Low levels of the isochrone potential, bounded by tangent power laws

In the continuum in three dimensions, H = −½∇² + V(r) (ħ = 1, unit mass), with V(r) = −20/(1 + √(1 + r²)). A level (n,ℓ) has n radial nodes and angular momentum ℓ. Bound (0,0), (0,1), (1,0), (0,2), (2,0), (1,2), (0,4), (1,3) and (3,0), with errors relative to each level's binding energy.

Bounds are rounded outwards (lower ones down, upper ones up). Errors and gaps come from the printed numbers.

Here V′ = 20r/((1 + √(1 + r²))²√(1 + r²)) is positive, and V″ = −20(−1 − √(1 + r²) + 2r²√(1 + r²))/((1 + r²)^(3/2) (1 + √(1 + r²))³). If V is a convex function of h(r), each tangent c + a h lies below V and bounds every level from below, by min–max. Concavity gives upper bounds. Any contact radius t is valid. The tables round the best t, and give the tangent's a and c, the level in the potential a h, and the bound that results. Errors are measured from the middle of the node count's intervals, in the last table.

For h = −1/r, rV″ + 2V′ = 20r(3 + 2r² + 3√(1 + r²))/((1 + r²)^(3/2) (1 + √(1 + r²))³) is positive, so V is convex in h. Then a = 20t³/((1 + √(1 + t²))²√(1 + t²)) and c = −20/((1 + √(1 + t²))√(1 + t²)). The Coulomb levels give E ≥ c − 0.5a²/N², with N = n + ℓ + 1. This is best where t³V′ = 20t⁴/((1 + √(1 + t²))²√(1 + t²)) equals N².
level | N | t | a | c | level of a h | lower | error
(0,0) | 1 | 0.75 | 1.3333 | −7.111 | −0.889 | −8.00 | 8.7%
(0,1) | 2 | 1.2 | 3.371 | −4.997 | −1.420 | −6.42 | 7.0%
(1,0) | 2 | 1.2 | 3.371 | −4.997 | −1.420 | −6.42 | 24%
(0,2) | 3 | 1.65 | 5.426 | −3.539 | −1.636 | −5.18 | 5.7%
(2,0) | 3 | 1.65 | 5.426 | −3.539 | −1.636 | −5.18 | 35%
(1,2) | 4 | 2.2 | 7.549 | −2.422 | −1.781 | −4.21 | 15%
(0,4) | 5 | 2.7 | 9.086 | −1.791 | −1.651 | −3.45 | 3.7%
(1,3) | 5 | 2.7 | 9.086 | −1.791 | −1.651 | −3.45 | 12%
(3,0) | 4 | 2.2 | 7.549 | −2.422 | −1.781 | −4.21 | 42%

For h = r², rV″ − V′ = −20r³(1 + 3√(1 + r²))/((1 + r²)^(3/2) (1 + √(1 + r²))³) is negative, so V is concave in h. Then a = 10/((1 + √(1 + t²))²√(1 + t²)) and c = −10(2 + 3t² + 2√(1 + t²))/((1 + √(1 + t²))²√(1 + t²)). The oscillator gives E ≤ c + M√(0.5a), with M = 4n + 2ℓ + 3. This is best where t³V′ = 20t⁴/((1 + √(1 + t²))²√(1 + t²)) equals 0.25M².
level | M | t | a | c | level of a h | upper | error
(0,0) | 3 | 0.97 | 1.253 | −9.536 | 2.375 | −7.16 | 2.7%
(0,1) | 5 | 1.42 | 0.7687 | −8.858 | 3.100 | −5.75 | 4.1%
(1,0) | 7 | 1.9 | 0.4703 | −8.053 | 3.394 | −4.65 | 10%
(0,2) | 7 | 1.9 | 0.4703 | −8.053 | 3.394 | −4.65 | 5.2%
(2,0) | 11 | 3 | 0.1825 | −6.448 | 3.323 | −3.12 | 19%
(1,2) | 11 | 3 | 0.1825 | −6.448 | 3.323 | −3.12 | 15%
(0,4) | 11 | 3 | 0.1825 | −6.448 | 3.323 | −3.12 | 6.2%
(1,3) | 13 | 3.7 | 0.1117 | −5.668 | 3.072 | −2.59 | 16%
(3,0) | 15 | 4.5 | 0.06893 | −4.961 | 2.785 | −2.17 | 27%

A validated node count gives the true levels. They are shown with the gap between the best bounds above, the uncertified mean radius, and the local power 1 + rV″/V′ there:
level | E between | envelope gap | ⟨r⟩ | power
(0,0) | −7.358 and −7.357 | 11% | 0.952 | 0.97
(0,1) | −5.998 and −5.997 | 11% | 1.41 | 0.49
(1,0) | −5.172 and −5.171 | 34% | 1.86 | 0.17
(0,2) | −4.903 and −4.902 | 11% | 1.89 | 0.15
(2,0) | −3.836 and −3.835 | 54% | 2.89 | −0.24
(1,2) | −3.664 and −3.663 | 30% | 2.93 | −0.25
(0,4) | −3.327 and −3.326 | 9.9% | 3.00 | −0.27
(1,3) | −3.088 and −3.087 | 28% | 3.55 | −0.38
(3,0) | −2.959 and −2.958 | 69% | 4.06 | −0.46

Of the eight steps between these levels in order of energy, the envelopes prove (0,0) < (0,1). Convexity in −1/r itself (Baumgartner–Grosse–Martin) puts (1,0) above (0,1) and (1,3) above (0,4), in fact by 0.83 and 0.24. Concavity in r² puts (1,0) below (0,2), (2,0) below (1,2) and (1,2) below (0,4), in fact by 0.27, 0.17 and 0.34.